Quantum bond vibrations in a C₁₅H₁₁⁺ skeleton with one four-membered ring, one five-membered ring and one six-membered ring

In a Su–Schrieffer–Heeger model without Coulomb terms, 14 π electrons in all, each of spin ½, move on 15 carbon atoms, bonded along 1–2–3–4–5–6–7–8–9–10–11–12–5, 6–9, 7–15–14–13–8. The one-electron matrix h has −t on each of the 17 bonds, and each t is the coordinate of its own untruncated oscillator, with the potential (t − 1)²/κ and the quantum ω. In units of an unstrained bond's hopping, κ = 0.5 and ω = 0.1. Enclose the ground energy E, counted from the free oscillators' zero-point energy.

Bounds are rounded outwards (lower ones down, upper ones up), and both terms of a bond's energy are rounded so as to lower it. The tables' gaps come from the printed numbers.

At t = 1, det(x + h) = x¹⁵ − 17x¹³ + 110x¹¹ − 2x¹⁰ − 350x⁹ + 18x⁸ + 582x⁷ − 54x⁶ − 489x⁵ + 64x⁴ + 181x³ − 28x² − 22x + 4. The occupied Hückel levels are −2.577, −1.934, −1.625, −1.269, −1.192, −0.755, −0.447, which before rounding give −19.597. A Lewis structure that doubles 2–3, 4–5, 6–7, 8–13, 9–10, 11–12, 14–15, at t = 1.5, gives E ≤ −7·2.5 = −17.5.

At any geometry the electrons' energy is at least −tr|X| − μ, with X = h − μ, and tr|X| ≤ tr(A + XA⁻¹X)/2 for every matrix A > 0. That is quadratic in the t's, so H lies above a set of softened harmonic oscillators. For μ = 0 and a diagonal A, each atom adds −A/2. A bond gains −ct², with c the mean of 1/A on its two atoms, and its ground energy is −c/(1 − κc) + (ω/2)(√(1 − κc) − 1).
A = 2, as in McClelland's bound, gives E ≥ −15·1 − 17(0.6667 + 0.0067) = −26.4478. Better, take A = 1.4 on the one atom with one bond, 1.9 on the nine atoms with two bonds and 2.3 on the five atoms with three bonds:
one bond of type 1–2: c = 165/266, 1 − κc = 367/532, energy −0.8992 − 0.0085
six bonds of type 2–2: c = 10/19, 1 − κc = 14/19, energy −0.7143 − 0.0071
five bonds of type 2–3: c = 210/437, 1 − κc = 332/437, energy −0.6326 − 0.0065
five bonds of type 3–3: c = 10/23, 1 − κc = 18/23, energy −0.5556 − 0.0058
So E ≥ −(1·1.4 + 9·1.9 + 5·2.3)/2 − 1·0.9077 − 6·0.7214 − 5·0.6391 − 5·0.5614 = −26.2386.

From above, relaxing the bonds to t = 1 + κp, with p the bond order, moves the levels to −3.23, −2.50, −2.15, −1.69, −1.51, −1.10, −0.68, at an elastic cost of 3.086. From the unrounded levels, that determinant gives E ≤ −22.647, and mixing in states with one phonon and one electron–hole pair gives E ≤ −22.696 (30 ms). The unrounded levels' HOMO–LUMO gap goes from 0.255 to 0.548. The tables give upper minus lower bound relative to the upper bound's gain over Hückel, here 3.099. The choice A = |X|, with μ at the Fermi level, makes the inequality exact at one geometry. At the relaxed one its diagonal is 1.32, 1.82, 1.69, 1.68, 2.02, 1.89, 1.83, 1.82, 1.94, 1.70, 1.75, 1.67, 1.69, 1.64, 1.68. The first two rows are worked above, and each later bound is a separate certificate with a full matrix A.
A | E ≥ | gap
a number | −26.4478 | 121%
by number of bonds | −26.2386 | 114%
|X| with every t ≈ 1.29 | no bound: the oscillators are unstable | undefined
|X| at the relaxed geometry | −22.914 | 7.0%
optimized (30 ms) | −22.897 | 6.5%

At the relaxed geometry the comparison potential touches the true one and is convex, so for classical nuclei that geometry is the global minimum (to 10⁻⁶ in energy). The optimized A leaves frequencies of 0.53 to 0.88 times ω. Against the determinant it loses 0.250, 5.4% of that in the potential's minimum and 94.6% in zero-point energy, while the phonon admixture gains 0.049. Uncertified:
bonds | Hückel p | relaxed t | mean t in the lower bound
1–2 | 0.85 | 1.45 | 1.44
2–3 | 0.50 | 1.21 | 1.22
3–4 | 0.75 | 1.41 | 1.39
4–5 | 0.49 | 1.22 | 1.23
5–6 | 0.47 | 1.24 | 1.24
5–12 | 0.63 | 1.33 | 1.31
6–7 | 0.59 | 1.30 | 1.28
6–9 | 0.37 | 1.19 | 1.20
7–8 | 0.18 | 1.05 | 1.08
7–15 | 0.64 | 1.33 | 1.32
8–9 | 0.52 | 1.27 | 1.25
8–13 | 0.71 | 1.36 | 1.35
9–10 | 0.60 | 1.29 | 1.29
10–11 | 0.68 | 1.35 | 1.34
11–12 | 0.61 | 1.29 | 1.30
13–14 | 0.57 | 1.29 | 1.29
14–15 | 0.63 | 1.32 | 1.31

one change | range of relaxed t | E ≥, relaxed A | E ≥, optimized A | E ≤ | gap
ω = 0.03 | as above | −22.728 | −22.726 | −22.662 | 2.1%
ω = 0.3 | as above | −23.447 | −23.334 | −22.778 | 17%
ω = 0.5 | as above | −23.980 | −23.725 | −22.845 | 27%
ω = 1 | as above | −25.312 | −24.596 | −22.974 | 48%
κ = 0.1 | 1.02 to 1.09 | −20.270 | −20.268 | −20.214 | 8.8%
κ = 0.2 | 1.03 to 1.17 | −20.936 | −20.930 | −20.832 | 7.9%
κ = 0.3 | 1.04 to 1.26 | −21.598 | −21.588 | −21.452 | 7.3%
κ = 1.2 | 1.01 to 2.13 | unstable | −27.485 | −27.109 | 5.0%
κ = 1.5 | 0.97 to 2.43 | unstable | −29.479 | −29.025 | 4.8%